The mixture A₅B₄C in a three-dimensional trap, with Coulomb forces

Five bosons A of mass 1, four bosons B of mass 2 and one particle C of mass 4 move in ℝ³, each with p²/2m + ½mx² (ħ = ω = 1). A pair at distance r has V = 2.25/r for AA, V = 1.5/r for AB, V = 1.5/r for AC, V = 1/r for BB and V = 1/r for BC. E is the ground-state energy.

Bounds, including those on the pairs' levels, are rounded outwards (lower ones down, upper ones up). The gap and its percentage come from the printed numbers.

The total mass is 5 + 8 + 4 = 17. Post's identity makes H − 3/2 a sum of pair terms ½wp² + ½kr² + V, with k = mm′/17 and w = (m + m′)²/(17mm′). Bazley's projection certifies their levels.
pair | number | k | w | √(wk) | first order | level ≥
AA | 10 | 1/17 | 4/17 | 0.11765 | 0.1765 + 1.7952 | 1.1056
AB | 20 | 2/17 | 9/34 | 0.17647 | 0.2647 + 1.3820 | 1.1210
AC | 5 | 4/17 | 25/68 | 0.2941 | 0.4412 + 1.5139 | 1.4797
BB | 6 | 4/17 | 4/17 | 0.23529 | 0.3529 + 1.1284 | 1.1395
BC | 4 | 8/17 | 9/34 | 0.3529 | 0.5294 + 1.3029 | 1.4902
So E ≥ 1.5 + 10 × 1.1056 + 20 × 1.1210 + 5 × 1.4797 + 6 × 1.1395 + 4 × 1.4902 = 55.1723.

The internal kinetic energy of A₅ and B₄ can be reshared, since any normalized mix of pᵢ − P/N, pⱼ − P′/N′ and two species' relative momentum is conjugate to r, with P and P′ their total momenta. A share s from N bosons of total mass M gives like pairs w = 4s/M, and n unlike pairs √w = Σ√(s(N − 1)²/Mn) + √((M + M′)²/17MM′n). A gives 0.28 (was 5/17) to AA, 0.47 (was 8/17) to AB and 0.25 (was 4/17) to AC; B gives 0.28 (was 5/17) to AB, 0.47 (was 8/17) to BB and 0.25 (was 4/17) to BC (0.88 s to optimize).
pair | w, rounded down | √(wk) | first order | level ≥
AA | 0.28 × 4/5 ≥ 0.22400 | 0.1148 | 0.1722 + 1.8175 | 1.1031
AB | [√(0.47 × 4/25) + √(0.28 × 9/160) + √(169/13600)]² ≥ 0.26132 | 0.1753 | 0.2630 + 1.3864 | 1.1199
AC | [√(0.25 × 16/25) + √(81/1700)]² ≥ 0.38227 | 0.2999 | 0.4499 + 1.4992 | 1.4852
BB | 0.47 × 1/2 ≥ 0.23500 | 0.2351 | 0.3527 + 1.1287 | 1.1394
BC | [√(0.25 × 9/32) + √(9/136)]² ≥ 0.27291 | 0.3584 | 0.5376 + 1.2930 | 1.4956
Now E ≥ 1.5 + 10 × 1.1031 + 20 × 1.1199 + 5 × 1.4852 + 6 × 1.1394 + 4 × 1.4956 = 55.1738.

From above take exp(−½Σar²), with a = −0.013 for AA, 0.041 for AB, 0.15 for AC, 0.095 for BB and 0.23 for BC. A pair has ⟨r²⟩ = (3/2)R and ⟨1/r⟩ = 2/√(πR), where R is its resistance in a network of conductances a. Modes within A have stiffness −5 × 0.013 + 4 × 0.041 + 1 × 0.15 = 0.249 and within B have stiffness 5 × 0.041 + 4 × 0.095 + 1 × 0.23 = 0.815. Energies are rounded up.
pair | R | (3/4)a(1/m + 1/m′) | (3/4)kR | ⟨V⟩ | all such pairs
AA | 2/0.249 ≈ 8.032 | −0.0195 | 0.3544 | 0.8959 | 12.3080
AB | (4/5)/0.249 + (3/4)/0.815 + 1/1.233 ≈ 4.944 | 0.0462 | 0.4363 | 0.7613 | 24.8760
AC | (4/5)/0.249 + 1/1.18356 ≈ 4.0578 | 0.1407 | 0.7161 | 0.8403 | 8.4855
BB | 2/0.815 ≈ 2.454 | 0.0713 | 0.4331 | 0.7204 | 7.3488
BC | (3/4)/0.815 + 1/1.3117 ≈ 1.6826 | 0.1294 | 0.5939 | 0.8699 | 6.3728
With the centre of mass, E ≤ 60.8911.

So 55.1738 ≤ E ≤ 60.8911. The gap 5.7173 is 16% of the trial state's Σ|⟨V⟩| = 36.2, and resharing gained little. Gaussians of the unrounded widths overshoot the reshared levels by totals of 1.6812 for AA, 2.3468 for AB, 0.7093 for AC, 0.5155 for BB and 0.3594 for BC, leaving 0.1051 for the trial state's extra kinetic energy and rounding.

Scaling every V gives:
V for AB | A's share to AB | Post | reshared | upper
0.3/r | 0.48 | 25.993 | 26.005 | 26.677
6/r | 0.47 | 124.235 | 124.236 | 145.633